Sum-rule bounds on the Van Vleck susceptibility of chlorine monofluoride

Chlorine monofluoride, ClF, has a bond of 1.64 Å, with z pointing from Cl to F. Ĥ is the Coulomb Hamiltonian of 10 electrons (16 more are frozen) in 10 orbitals: 2π⁴ 7σ² 3π⁴ of Hartree–Fock (RHF) in aug-cc-pVDZ, and the 5 virtual combinations spanning their coupled response to a magnetic field along x. Its rounded integrals define a finite-basis problem, not the continuum one. Energies are in Eh, with totals counted from E(RHF) = −558.860 Eh. The Fock levels are 2π −0.725 (87% on F), 7σ −0.699 (60% on F), 3π −0.497 (88% on Cl), v₁ 0.100, v₂ 0.477, v₃ 1.186, v₄ 1.638 and v₅ 1.795. Percentages are uncertified weights of orbitals on atoms and, below, of vectors in excitations i → a of the RHF determinant (only the largest are listed).

ψ is the lowest of 4936 ¹A₁ states (in C₂v). An excited state n, at ω above it, has strength s = |⟨n|L_x|ψ⟩|², with the electrons' angular momentum taken about the centre of nuclear charge. Bound ξ_xx = ½Σs/ω in atomic units, from the sums m_k = Σsωᵏ, which are expectation values in ψ, and a sharp floor under ω. Bounds are rounded outwards. Widths are taken from the printed bounds; other table entries, intermediate steps and diagnostics use unrounded values.

L_x takes ψ into 4836 excited ¹B₂ states, as 32% 2π → v₃, 26% 2π → v₅ and 14% 7σ → v₄. The lowest (95% 3π → v₁) has ω ≥ Δ = 0.244. Both ψ and Δ come from an untimed diagonalization, and are then verified. The sums are m₀ = 23.3188, m₁ = 38.7623, m₂ = 72.2604 and m₃ = 141.334. Putting every ω at Δ gives Unsöld's ξ_xx ≤ ½m₀/Δ = 11.659/0.244 ≈ 47.8. The mean is a₁ = m₁/m₀ = 1.6623, so by convexity ξ_xx ≥ 11.659/1.6623 ≈ 7.01. With the variance b₁² = m₂/m₀ − a₁² ≈ 0.3356, the worst case is a 2×2 matrix with elements a₁, b₁ and a* that has one level at Δ. That needs a* = 0.244 + 0.3356/(1.6623 − 0.244) ≈ 0.481, so ξ_xx ≤ 11.659/(1.6623 − 0.3356/0.4807) ≈ 12.10. From m₃ the true element is a₂ ≈ 1.049, and 11.659/(1.6623 − 0.3356/1.049) ≈ 8.68 is a lower bound again. In general the sums through m_2k fix k Lanczos steps, and ξ_xx = ½m₀/(a₁ − b₁²/(a₂ − b₂²/…)). As the derivatives of 1/ω alternate in sign, this is too low when cut off after a_k (Gauss), and too high when closed by the a* that puts a pole at Δ (Radau):
k | a_k | b_k | a* | ξ_xx ≥ | ≤ | width/middle
1 | 1.662 | 0.5793 | 0.4807 | 7.01 | 12.10 | 53%
2 | 1.049 | 0.6535 | 0.9960 | 8.68 | 10.41 | 18%
3 | 1.909 | 1.315 | 2.139 | 9.28 | 10.11 | 8.6%
4 | 3.186 | 1.219 | 1.664 | 9.66 | 9.99 | 3.4%
5 | 3.756 | 2.140 | 2.433 | 9.76 | 9.93 | 1.7%
6 | 3.146 | 1.395 | 2.973 | 9.853 | 9.916 | 0.64%
7 | 4.496 | 2.279 | 3.655 | 9.886 | 9.912 | 0.26%
8 | 6.065 | 2.486 | 2.809 | 9.898 | 9.910 | 0.12%
9 | 5.832 | 2.665 | 2.594 | 9.9020 | 9.9079 | 0.060%

The 9 steps take 240 ms. At k = 2, Gauss puts the rounded strengths 6.20 at 0.700 and 17.12 at 2.011, and Radau 2.02 at 0.244, 8.91 at 1.328 and 12.38 at 2.135. The uncertified spectrum's main lines are 1.29 at 0.244 (95% 3π → v₁), 2.91 at 1.307 (83% 3π → v₃) and 10.7 at 2.086 (66% 2π → v₅). Radau's pole at Δ gives 40% of its bound, and the real level 27% of ξ_xx. The upper side has 29% of the unrounded slack.

For comparison, coupled Hartree–Fock with all electrons and all of aug-cc-pVDZ gives ξ_xx = 11.7 (uncertified).